Is there a gap in a qubit chain with the moves 0010 ↔ 1100 and 1010 ↔ 1110?

Each site of an infinite chain has the states |0⟩, |1⟩, and H = Σhᵢ, where hᵢ acts on 4 consecutive sites as P₁ + P₂ + P₃, with orthogonal projectors on
P₁: |0010⟩ − 2|1100⟩
P₂: |1010⟩ − 2|1110⟩
P₃: the span of |0011⟩, |0101⟩
Bound Δ, the infimum of the positive spectrum over all finite defects and domain walls between zero-energy states.

All bounds are rounded outwards (lower ones down, upper ones up). The percentage width comes from the printed bounds.

Up to period 3, the repeating patterns on which no term acts are 0, 1 and 011.

Upper bounds. H maps a finite defect in such patterns only to other shapes and positions of it, and any positive level among these is at least Δ. A search of hundreds of defects for low levels gave these examples:
- …000 10 111… and …000 1100 111… form a closed class, which stays in place. On it 5H = [[6,−2], [−2,14]]. Here the lowest level is (10 − 2√5)/5 ≤ 1.106.
- …000 111… cannot move. On it H = 1.
- …000 1 000… and …000 11 000… form a closed class, which stays in place. On it 5H = [[1,−2], [−2,9]]. Here the lowest level is (5 − 2√5)/5 ≤ 0.1056.
- …110110 000… reaches more than 1000 shapes. Keeping 3, 10, 40, 200, 1000 of them, always adding the narrowest neighbour (widths up to 6, 8, 9, 11, 13), and minimizing ⟨H²⟩/⟨H⟩, which ignores zero modes, gives Δ ≤ 0.467, 0.07979, 0.07974, 0.07969, 0.07969.

On 5 sites, h₁+h₂ splits the strings on which it acts into connected classes:
00010 01100 (and 2 more with this spectrum): [[1,−2], [−2,4]]/5, eigenvalues 0, 1
00011 (and 4 more with this spectrum): 1
00101 11001 (and 2 more with this spectrum): [[6,−2], [−2,4]]/5, characteristic polynomial 5x² − 10x + 4, eigenvalues (5 − √5)/5, (5 + √5)/5
10010 10100 11100: [[1,0,−2], [0,1,−2], [−2,−2,8]]/5, eigenvalues 0, 1/5, 9/5

On 7 sites, h₁+h₂+h₃+h₄ has these lowest classes:
0001010 0001110 0110010 0110100 0111100: [[7,−2,−2,0,0], [−2,9,0,0,0], [−2,0,5,0,−2], [0,0,0,1,−2], [0,0,−2,−2,8]]/5, characteristic polynomial 625x⁵ − 3750x⁴ + 8100x³ − 7450x² + 2571x − 160, eigenvalues 0.0787, 0.629, 1.31, 1.87, …
0010010 0010100 0011100 1100010 1100100 1101000 1101100 1111000: [[2,0,−2,−2,0,0,0,0], [0,7,−2,0,−2,0,0,0], [−2,−2,13,0,0,0,0,0], [−2,0,0,5,0,0,−2,0], [0,−2,0,0,5,0,0,−2], [0,0,0,0,0,1,0,−2], [0,0,0,−2,0,0,4,0], [0,0,0,0,−2,−2,0,8]]/5, characteristic polynomial (125x⁴ − 500x³ + 625x² − 250x + 16)(125x⁴ − 625x³ + 915x² − 415x + 32), eigenvalues 0.0784, 0.0962, 0.612, 0.654, …
0010101 0011101 1100101 1101001 1111001: [[12,−2,−2,0,0], [−2,9,0,0,0], [−2,0,10,0,−2], [0,0,0,1,−2], [0,0,−2,−2,8]]/5, characteristic polynomial 625x⁵ − 5000x⁴ + 14725x³ − 19150x² + 9776x − 720, eigenvalues 0.0877, 1.35, 1.62, 2.14, …
0100100 0101000 0111000: [[1,0,−2], [0,6,−2], [−2,−2,8]]/5, characteristic polynomial (x − 1)(25x² − 50x + 4), eigenvalues (5 − √21)/5, 1, (5 + √21)/5

Lower bounds. Let εₘ be the least nonzero level of m consecutive terms with open ends. Terms more than 3 apart commute, so their products are ≥ 0, and ‖h‖ ≤ 1. Squaring the block and adding its translates, as Knabe did, then gives Δ ≥ (mεₘ − 3²)/(m − 3), which no length below makes positive. More flexibly, a semidefinite program makes Σᵢⱼhᵢhⱼ/(m − |i − j|) − γΣhᵢ/m + Y⊗1 − 1⊗Y ≥ 0 on the block, where Y acts on the excited states of m − 1 terms, within each class of strings that they connect. Over all translates Y cancels and only distant products are missing, so H² ≥ γH and Δ ≥ γ.
m | largest matrix | εₘ ≥ | in the class of | unknowns in Y | γ | seconds
4 | 8 | 0.0784 | 0010010 | 74 | fails (≈ −0.31) | 0.09
5 | 13 | 0.0784 | 00010010 | 227 | fails (≈ −0.082) | 0.2
6 | 26 | 0.0784 | 000100100 | 667 | 0.0311 | 1
7 | 44 | 0.0784 | 0001001000 | 1964 | 0.07875 | 5
8 | 76 | 0.0784 | 00010010000 | 6073 | 0.07957 | 53
9 | 152 | 0.0784 | 000100100000 | – | not run | 0.6

What mattered at m = 7. Each version of that inequality is limited by a worst block state (uncertified), whose products at distance 0, 1, … add up to about the best γ, in units of its energy. With Y = 0 it has 50, ≈0, ≈0, 50, ≈0, ≈0, ≈0% of its energy on successive terms (averaged over degenerate states), whereas Y forces equal shares.
version | % of its energy in the leading parts of h | products by distance | γ
Y = 0 | P₁: 50, P₃: 50 | 1.000, ≈0, ≈0, −1.565, ≈0, ≈0, ≈0 | none
no products beyond distance 3 | P₁: 54, P₃: 29, P₂: 17 | 1.000, −0.380, −0.094, −0.550 | none
full | P₁: 63, P₂: 36, P₃: 1 | 1.0000, −0.6888, −0.2198, −0.0264, 0.0122, 0.0013, 0.0002 | 0.07875

So 0.07957 ≤ Δ ≤ 0.07969, a width of 0.15% of the upper bound.